Lower bounds from smaller clusters, for charges (+3, +3, −2, −2) of masses (3, 3, 1.5, 1) in a plane

Four point charges move in a continuous plane, with H = Σ pᵢ²/2mᵢ + Σᵢ<ⱼ qᵢqⱼ/rᵢⱼ and ħ = 1. Particles 1 to 4 have charges +3, +3, −2, −2 and masses 3, 3, 1.5, 1. E is the bottom of the spectrum, at zero total momentum, with identical particles symmetric in space. Labels such as 13 name groups of particles. Bound E by splitting H.

Bounds are rounded outwards (lower ones down, upper ones up). Gaps, and percentages of them, come from the printed numbers.

If H is split into pieces, E is at least the sum of their ground energies. An attraction −g/r with kinetic energy νk²/2, where the momentum k is conjugate to the separation, has the ground energy −2g²/ν. An isolated pair has ν = 1/mᵢ + 1/mⱼ:
attracting pairs | g | ν | energy alone
13, 23 | 6 | 1 | −72
14, 24 | 6 | 4/3 | −54

Drop the repulsions (12, 34) and divide each particle's kinetic energy equally among its attractions. Rounded down, the pairs get ν₁₃ = ν₂₃ = 0.5; ν₁₄ = ν₂₄ = 2/3, so E ≥ −2[2 × 36/0.5 + 2 × 36/(2/3)] = −504.00. Better, particle 1 gives 0.75 to 13 and 0.25 to 14; 2 gives 0.75 to 23 and 0.25 to 24; 3 gives 0.5 to 13 and 0.5 to 23; 4 gives 0.5 to 14 and 0.5 to 24. Then ν₁₃ = ν₁₄ = ν₂₃ = ν₂₄ = 7/12, and E ≥ −2[4 × 36/(7/12)] ≥ −493.72.

At zero total momentum p₁ can be eliminated, and any combination Σcₙpₙ with cⱼ − cᵢ = 1 (and c₁ = 0) is conjugate to the separation of i and j. A semidefinite program picks
k₁₃ = 0.52p₂ + p₃ + 0.337p₄, ν₁₃ = 0.755
k₁₄ = 0.381p₂ + 0.247p₃ + p₄, ν₁₄ = 0.883
k₂₃ = −0.52p₂ + 0.48p₃ − 0.183p₄, ν₂₃ = 0.755
k₂₄ = −0.381p₂ − 0.134p₃ + 0.619p₄, ν₂₄ = 0.883
To three decimals, Σνk² is 0.665p₂² + 0.999p₃² + 1.332p₄² + 0.665p₂·p₃ + 0.665p₂·p₄ + 0.666p₃·p₄, and twice the kinetic energy is 0.667p₂² + p₃² + 1.333p₄² + 0.667p₂·p₃ + 0.667p₂·p₄ + 0.667p₃·p₄. Unrounded, the latter minus the former is positive semidefinite. So E ≥ −2[2 × 36/0.755 + 2 × 36/0.883] ≥ −353.81.

A triple can also keep part of a repulsion. Each takes a positive part of the kinetic form, which fixes its three ν (rounded here, with their shares of the isolated values; the rest of each is spent in triples that lack that pair). Its energy is at least inf (hφ)/φ for its Hamiltonian h and any φ > 0 (Barta). Here log φ is a polynomial of 255 terms in compactified distances, and Bernstein expansions verify the infimum. With optimized shares:
134 (and likewise 234): potential −1.44/r₁₃ − 2.04/r₁₄ + 2/r₃₄, with ν₁₃ = 0.2291 (23%), ν₁₄ = 0.3828 (29%), ν₃₄ = 0.0829 (5.0%). Its pair 14 alone would have −21.74, and the triple is above −22.742, by a smaller φ of 107 terms.
123: potential −4.56/r₁₃ − 4.56/r₂₃ + 5.31/r₁₂, with ν₁₃ = 0.7392 (74%), ν₂₃ = 0.7392 (74%), ν₁₂ = 0.1494 (22%). Its pair 13 alone would have −56.26, and the triple is above −62.538.
124: potential −3.96/r₁₄ − 3.96/r₂₄ + 3.69/r₁₂, with ν₁₄ = 0.8704 (65%), ν₂₄ = 0.8704 (65%), ν₁₂ = 0.0859 (13%). Its pair 14 alone would have −36.03, and the triple is above −47.275.
So E ≥ −2 × 22.742 − 62.538 − 47.275 ≥ −155.30.

From above, 200 correlated Gaussians give E ≤ −132.62, in ball arithmetic. Relative to that energy:
pieces | E ≥ | gap | seconds
pairs, equal shares | −504.00 | 280% | –
pairs, tuned shares | −493.72 | 272% | –
pairs, mixed momenta | −353.81 | 167% | 0.02
triples | −155.30 | 17% | 160
Thus −155.30 ≤ E ≤ −132.62, from the row for triples. Triples close 90% of the gap that pairs leave.

The rest is uncertified. The triples' own trial energies add up to −152.58, so up to about 12% of their gap comes from bounding them, and the rest from the splitting. With the repulsions dropped, the best triples would give about −336. In the Gaussian state the repulsion is 66.2 (12) and 35.8 (34), or 46% of the pairs' gap of 221.19. Each triple's mean in that state exceeds its bound. The last column is the loss, relative to |E|, of the best splitting without that triple and its copies.
triple | mean | excess, over all copies | loss without it
134 (×2) | −15.576 | 14.332 | 25%
123 | −58.671 | 3.867 | 37%
124 | −42.806 | 4.469 | 25%

The relaxations' optimal ⟨1/r⟩, beside the Gaussian state's:
pairs | coupling | pairs' optimum | triples' optimum | Gaussians
12 | +9 | dropped | 7.4 | 7.36
13, 23 | −6 | 31.8 | 18 | 16.8
14, 24 | −6 | 27.2 | 15 | 13.8
34 | +4 | dropped | 6.6 | 8.94